An SU(N) antiferromagnet on a graph of seven sites and eleven bonds

Each site has one of N colours A, B, …, and Pᵢⱼ swaps two sites. Enclose the lowest eigenvalue E₀ of
  (a) H = 4P₁₂ + P₁₃ + P₂₃ + 2P₂₄ + 2P₂₅ + P₃₄ + P₃₅ + 2P₃₆ + P₄₆ + P₅₆ + 4P₆₇, with N = 3
  (b) H = 2P₁₂ + 2P₁₃ + 3P₂₃ + 3P₂₄ + 3P₂₅ + 2P₃₄ + 2P₃₅ + 3P₃₆ + 3P₄₆ + 3P₅₆ + 2P₆₇, with N = 4
  (c) H = P₁₂ + 2P₁₃ + 2P₂₃ + 3P₂₄ + 3P₂₅ + P₃₄ + 3P₃₅ + P₃₆ + P₄₆ + 3P₅₆ + P₆₇, with N = 3

Bounds are rounded outwards (lower ones down, upper ones up). Percentages come from the rounded numbers as printed.

(a) Each swap is ±1, so E₀ ≥ −20. A group of sites is classified by Young diagrams of at most N rows, written by their row lengths. The sum of the swaps of a new site with the group equals the content of the new box, its column minus its row (Jucys and Murphy). Too few colours forbid the lowest contents. The swaps of two new sites with a group add up to their two contents minus their own swap, which must be 1 if their boxes share a row and −1 if they share a column. Split H into the left sides of
  P₁₂ + P₂₄ + P₂₅ + P₁₃ + P₃₄ + P₃₅ ≥ −3: adding 2 and 3 to {1, 4, 5} gives at least 1 + 2 − 1 from (1, 1, 1), 0 − 2 − 1 from (2, 1), −1 + 0 − 1 from (3)
  P₁₂ + P₂₃ + P₂₄ + P₂₅ ≥ −2: site 2's box has content at least 1 − N = −2
  P₃₆ + P₄₆ + P₆₇ ≥ −2: site 6's box has content at least −2
  P₃₆ + P₅₆ + P₆₇ ≥ −2: site 6's box has content at least −2
  2P₁₂ + 2P₆₇ ≥ −4
The shared terms add up: 2 + 1 + 1 = 4 for P₁₂, P₆₇; 1 + 1 = 2 for P₂₄, P₂₅, P₃₆. So E₀ ≥ −13.

For an upper bound, take the antisymmetric states of colours ABC on sites 1, 2 and 5; ABC on sites 3, 6 and 7; C on site 4. A swap is −1 within a group, and between groups its mean is the chance that the two colours agree. So ⟨H⟩ = 4·(−1) + 1/3 + 1/3 + 2·(1/3) + 2·(−1) + 1/3 + 1/3 + 2·(−1) + 1/3 + 1/3 + 4·(−1) = −28/3 ≤ −9.3333.

Hence −13 ≤ E₀ ≤ −9.3333, a gap of 23% of the trial energy's depth below the spectrum's mean (at 20/3). Numerically (uncertified) E₀ ≈ −10.6975, so the lower bound has 63% of the slack.

(b) Each swap is ±1, so E₀ ≥ −28. Split H into the left sides of
  P₁₂ + P₂₄ + P₂₅ + P₁₃ + P₃₄ + P₃₅ ≥ −4: adding 2 and 3 to {1, 4, 5} gives at least 1 − 3 − 1 from (1, 1, 1), −2 − 3 + 1 from (2, 1), −1 + 0 − 1 from (3)
  P₂₃ + P₂₄ + P₂₅ + P₃₆ + P₄₆ + P₅₆ ≥ −4: adding 2 and 6 to {3, 4, 5} gives at least 1 − 3 − 1 from (1, 1, 1), −2 − 3 + 1 from (2, 1), −1 + 0 − 1 from (3)
  P₁₂ + P₂₃ + P₂₄ + P₂₅ ≥ −3: site 2's box has content at least −3
  P₁₃ + P₂₃ + P₃₄ + P₃₅ ≥ −3: site 3's box has content at least −3
  2(P₃₆ + P₄₆ + P₅₆ + P₆₇) ≥ −6: site 6's box has content at least −3
Here 1 + 1 = 2 for P₁₂, P₁₃, P₃₄, P₃₅; 1 + 1 + 1 = 3 for P₂₄, P₂₅, P₂₃; 1 + 2 = 3 for P₃₆, P₄₆, P₅₆. So E₀ ≥ −20.

For an upper bound, take the antisymmetric states of colours ABCD on sites 1, 2, 3 and 4; ABD on sites 5, 6 and 7. So ⟨H⟩ = 2·(−1) + 2·(−1) + 3·(−1) + 3·(−1) + 3·(1/4) + 2·(−1) + 2·(1/4) + 3·(1/4) + 3·(1/4) + 3·(−1) + 2·(−1) = −57/4 = −14.25.

Hence −20 ≤ E₀ ≤ −14.25, a gap of 27% of the trial energy's depth below the spectrum's mean (at 7).

(c) Each swap is ±1, so E₀ ≥ −21. Split H into the left sides of
  P₂₄ + P₂₅ + P₄₆ + P₅₆ ≥ −2: adding 2 and 6 to {4, 5} gives at least 1 − 2 − 1 from (1, 1), −1 + 0 − 1 from (2)
  (1/2)(P₁₂ + P₂₄ + P₂₅ + P₁₃ + P₃₄ + P₃₅) ≥ −3/2: adding 2 and 3 to {1, 4, 5} gives at least 1 + 2 − 1 from (1, 1, 1), 0 − 2 − 1 from (2, 1), −1 + 0 − 1 from (3)
  (1/2)(P₁₂ + P₂₃ + P₂₄ + P₂₅) ≥ −1: site 2's box has content at least −2
  P₁₃ + P₂₃ + P₃₅ ≥ −2: site 3's box has content at least −2
  (1/2)(P₁₃ + P₂₃ + P₃₄ + P₃₅) ≥ −1: site 3's box has content at least −2
  P₂₅ + P₃₅ + P₅₆ ≥ −2: site 5's box has content at least −2
  P₃₆ + P₅₆ + P₆₇ ≥ −2: site 6's box has content at least −2
  P₂₄ ≥ −1
Here 1 + 1 + 1/2 + 1/2 = 3 for P₂₄; 1 + 1/2 + 1/2 + 1 = 3 for P₂₅; 1 + 1 + 1 = 3 for P₅₆; 1/2 + 1/2 = 1 for P₁₂, P₃₄; 1/2 + 1 + 1/2 = 2 for P₁₃, P₂₃; 1/2 + 1 + 1/2 + 1 = 3 for P₃₅. So E₀ ≥ −25/2 = −12.5.

For an upper bound, take the antisymmetric states of colours ABC on sites 1, 2 and 4; ABC on sites 3, 5 and 6; C on site 7. So ⟨H⟩ = −1 + 2·(1/3) + 2·(1/3) + 3·(−1) + 3·(1/3) + 1/3 + 3·(−1) − 1 + 1/3 + 3·(−1) + 1/3 = −23/3 ≤ −7.6666.

Hence −12.5 ≤ E₀ ≤ −7.6666, a gap of 33% of the trial energy's depth below the spectrum's mean (at 7). Numerically E₀ ≈ −9.7046, so the lower bound has 58% of the slack.